The best order of 6 unequal ions in a linear harmonic trap

6 classical particles move on the x axis: 3 of kind A (charge q = 1, trap energy 0.5x² + 0.1x), 2 of kind B (charge q = 3, trap energy 1.5x² − 1.5x) and 1 of kind C (charge q = 3, trap energy 1.5x² − 0.6x). A pair at distance r adds qq′/r. Find the order in the ground state, and enclose its energy E₀.

Bounds, including the cost of other orders, are rounded outwards (lower ones down, upper ones up), and the closest rival's energy down and its slack up. Percentages come from the printed bounds.

In a fixed order each pair energy is convex in x′ − x, so it lies above its tangent at trial positions, a constant force qq′/r². The particles then decouple. With G the net force on one from the others and the linear term, minimizing kx²/2 − Gx, where k = q, gives E ≥ E_trial − Σ (kx − G)²/(2k) for that whole order. Take AAACBB at −2.85, −2.05, −1.34, −0.33, 1.03, 2.47. For each later particle, a row gives the distance, the pair energy and the force on that particle.
A₁ | 0.8, 1.25, 1.563 | 1.51, 0.6623, 0.439 | 2.52, 1.1905, 0.472 | 3.88, 0.7732, 0.199 | 5.32, 0.5639, 0.106
A₂ | 0.71, 1.4085, 1.984 | 1.72, 1.7442, 1.014 | 3.08, 0.974, 0.316 | 4.52, 0.6637, 0.147
A₃ | 1.01, 2.9703, 2.941 | 2.37, 1.2658, 0.534 | 3.81, 0.7874, 0.207
C₄ | 1.36, 6.6176, 4.866 | 2.8, 3.2143, 1.148
B₅ | 1.44, 6.25, 4.34
particle | G | kx | slack
A₁ | −2.879 | −2.85 | 0.00042
A₂ | −1.998 | −2.05 | 0.0014
A₃ | −1.359 | −1.34 | 0.00018
C₄ | −0.987 | −0.99 | 1.5×10⁻⁶
B₅ | 3.075 | 3.09 | 3.8×10⁻⁵
B₆ | 7.448 | 7.41 | 0.00024
The rows' pair energies sum to 4.4399 + 4.7904 + 5.0235 + 9.8319 + 6.25, and the trap adds 12.2904. The minimum for AAACBB is therefore in [42.6238, 42.6261].

trial for AAACBB | lower | upper | gap/E₀
equal spacing 1.1 from −3.25, matched to the equilibrium | 33 | 45 | 28%
equilibrium rounded to 0.1 | 42.27 | 42.68 | 0.96%
equilibrium rounded to 0.01 | 42.6238 | 42.6261 | 0.0054%
equilibrium rounded to 0.001 | 42.625765 | 42.625807 | 9.9×10⁻⁵%

The closest rival, AACABB, taken at −2.79, −1.96, −0.88, 0.06, 1.05, 2.48, has the unbalanced forces −0.019, 0.011, 0.026, 0.03, −0.04, 0.031, so it can't go below its energy less its slack, 43.138 − 0.002 = 43.136. Certifying all 60 orders at their equilibria, in interval arithmetic, took 0.09 s. The table has the lowest 14 and the highest two.
rank | order | spacings | E, at least
1 | AAACBB | 0.81, 0.71, 1.01, 1.36, 1.44 | 42.625803
2 | AACABB | 0.83, 1.08, 0.94, 0.99, 1.43 | 43.138
3 | AAABCB | 0.81, 0.71, 1.03, 1.28, 1.46 | 43.81
4 | AACBAB | 0.84, 1.10, 1.34, 0.93, 1.06 | 43.89
5 | ACAABB | 1.25, 0.92, 0.62, 0.96, 1.43 | 43.96
6 | AACBBA | 0.84, 1.10, 1.36, 1.34, 1.13 | 44.34
7 | ACABAB | 1.26, 0.96, 0.97, 0.92, 1.06 | 44.62
8 | AABACB | 0.84, 1.10, 0.90, 0.94, 1.45 | 44.82
9 | ACABBA | 1.27, 0.96, 0.98, 1.33, 1.13 | 45.06
10 | AABCAB | 0.84, 1.11, 1.27, 0.94, 1.07 | 45.07
11 | AAABBC | 0.81, 0.71, 1.03, 1.30, 1.37 | 45.08
12 | CAAABB | 0.95, 0.60, 0.60, 0.95, 1.42 | 45.13
13 | AABCBA | 0.85, 1.12, 1.28, 1.36, 1.13 | 45.53
14 | ACBAAB | 1.28, 1.36, 0.86, 0.62, 1.03 | 45.58
59 | BBAAAC | 1.33, 0.82, 0.56, 0.58, 0.96 | 51.62
60 | BBCAAA | 1.37, 1.21, 0.89, 0.65, 0.75 | 51.71
The first equilibrium's energy is at most 42.625804. So 42.625803 ≤ E₀ ≤ 42.625804, and the ground state is AAACBB. Any other order costs at least 0.51 more, about 1.2% of E₀.